A waveguide of width 5 with two bulges

x | 0 | 2 | 3 | 5 | 6 | 8 | 11 | 17 | 19 | 22 | 24 | 27
ceiling | 5 | 8 | 8 | 8 | 7 | 4 | 4 | 5 | 5 | 8 | 8 | 3
floor | 0 | 1 | 0 | −1 | −1 | −2 | −1 | 0 | −1 | 0 | −1 | −2

Two hard walls run straight between these heights, and level beyond them. Bound the eigenvalues λₙ of −∇² below the continuum.

Bounds are rounded outwards (lower ones down, upper ones up), and all levels with the potential V are rounded down. Gaps and percentages come from the printed numbers.

The continuum's edge is π²/25 = 0.3947842. A cross-section of width w costs at least V = π²/w², so the lowest level of −f″ + Vf is a lower bound. Trial states f(x) times the local transverse ground state instead see W = V + (π²(a² + ab + b²)/3 + (a − b)²/4)/w², where a and b are the floor's and ceiling's slopes. So every level of −f″ + Wf is an upper bound (Born–Huang).

x | w | a, b | Ww²
0 to 2 | 5 to 7 | 1/2, 3/2 | 25π²/12 + 1/4 = 20.81
2 to 3 | 7 to 8 | −1, 0 | 4π²/3 + 1/4 = 13.41
3 to 5 | 8 to 9 | −1/2, 0 | 13π²/12 + 1/16 = 10.75
5 to 6 | 9 to 8 | 0, −1 | 4π²/3 + 1/4 = 13.41
6 to 8 | 8 to 6 | −1/2, −3/2 | 25π²/12 + 1/4 = 20.81
8 to 11 | 6 to 5 | 1/3, 0 | 28π²/27 + 1/36 = 10.26
11 to 17 | 5 | 1/6, 1/6 | 37π²/36 = 10.14
17 to 19 | 5 to 6 | −1/2, 0 | 13π²/12 + 1/16 = 10.75
19 to 22 | 6 to 8 | 1/3, 1 | 40π²/27 + 1/9 = 14.73
22 to 24 | 8 to 9 | −1/2, 0 | 13π²/12 + 1/16 = 10.75
24 to 27 | 9 to 5 | −1/3, −5/3 | 58π²/27 + 4/9 = 21.65

At the energy edge − κ², the solution that decays on the left starts with f′/f = κ. By Sturm, a level lies lower exactly if f has a node or ends with f′/f < −κ. In unit steps, integrate with each step's least V at κ = 0.43, and with its largest W at κ = 0.22. The integration carries unrounded values.

to x | w there | least V | f′/f | largest W | f′/f
1 | 6 | 0.274 | 0.347 | 0.832 | 0.538
2 | 7 | 0.201 | 0.251 | 0.578 | 0.502
3 | 8 | 0.154 | 0.155 | 0.274 | 0.282
4 | 17/2 | 0.137 | 0.069 | 0.168 | 0.071
5 | 9 | 0.122 | −0.021 | 0.149 | −0.131
6 | 8 | 0.122 | −0.114 | 0.210 | −0.317
7 | 7 | 0.154 | −0.193 | 0.425 | −0.349
8 | 6 | 0.201 | −0.249 | 0.578 | −0.198
9 | 17/3 | 0.274 | −0.247 | 0.320 | −0.281
10 | 16/3 | 0.307 | −0.200 | 0.361 | −0.370
11 | 5 | 0.347 | −0.085 | 0.411 | −0.482
12 | 5 | 0.395 | 0.097 | 0.406 | −0.804
13 | 5 | 0.395 | 0.248 | 0.406 | −3.531
14 | 5 | 0.395 | 0.343 | 0.406 | node
15 | 5 | 0.395 | 0.391 | 0.406 | –
16 | 5 | 0.395 | 0.413 | 0.406 | –
17 | 5 | 0.395 | 0.423 | 0.406 | –
18 | 11/2 | 0.326 | 0.380 | 0.430 | –
19 | 6 | 0.274 | 0.323 | 0.356 | –
20 | 20/3 | 0.222 | 0.253 | 0.409 | –
21 | 22/3 | 0.184 | 0.181 | 0.331 | –
22 | 8 | 0.154 | 0.105 | 0.274 | –
23 | 17/2 | 0.137 | 0.027 | 0.168 | –
24 | 9 | 0.122 | −0.062 | 0.149 | –
25 | 23/3 | 0.122 | −0.164 | 0.368 | –
26 | 19/3 | 0.168 | −0.247 | 0.540 | –
27 | 5 | 0.246 | −0.280 | 0.866 | –

The first ends above −0.43 with no node, so no level is below 0.2098. The second has a node, so λ₁ ≤ 0.3464. These and finer steps give these levels, where with V only the first is a bound:

step | levels with V | with W
1 | 0.2136, 0.2162, 0.3665, 0.3838 | 0.3435, 0.3475
1/4 | 0.2258, 0.2284, 0.3788, 0.394061 | 0.3197, 0.3237
1/32 | 0.2298, 0.2325, 0.3824 | 0.3136, 0.3177

Cutting off a lead 1.5 widths down with a Robin wall of coefficient κ leaves a tail that costs at least its threshold minus κ². So λₙ is at least the smaller of that and the cut region's n-th level, which finite elements bound by Lehmann–Goerisch. The same functions, with tails that decay at the rate κ, give upper bounds. Binding is the edge minus the upper bound.

n | κ | lower | upper | binding/edge | gap/binding
1 | 0.3302 | 0.285663 | 0.285668 | 27.6% | 0.0046%
2 | 0.3263 | 0.288240 | 0.288243 | 27.0% | 0.0028%

Neumann cuts at x = 0 and 27 leave level 3 at or above 0.4053, so exactly two levels lie below the edge. Of the binding energies of the first two, in steps of 1/32, V gives 151% and 152%, and W gives 74% and 72%. The stepped V also has one spurious level.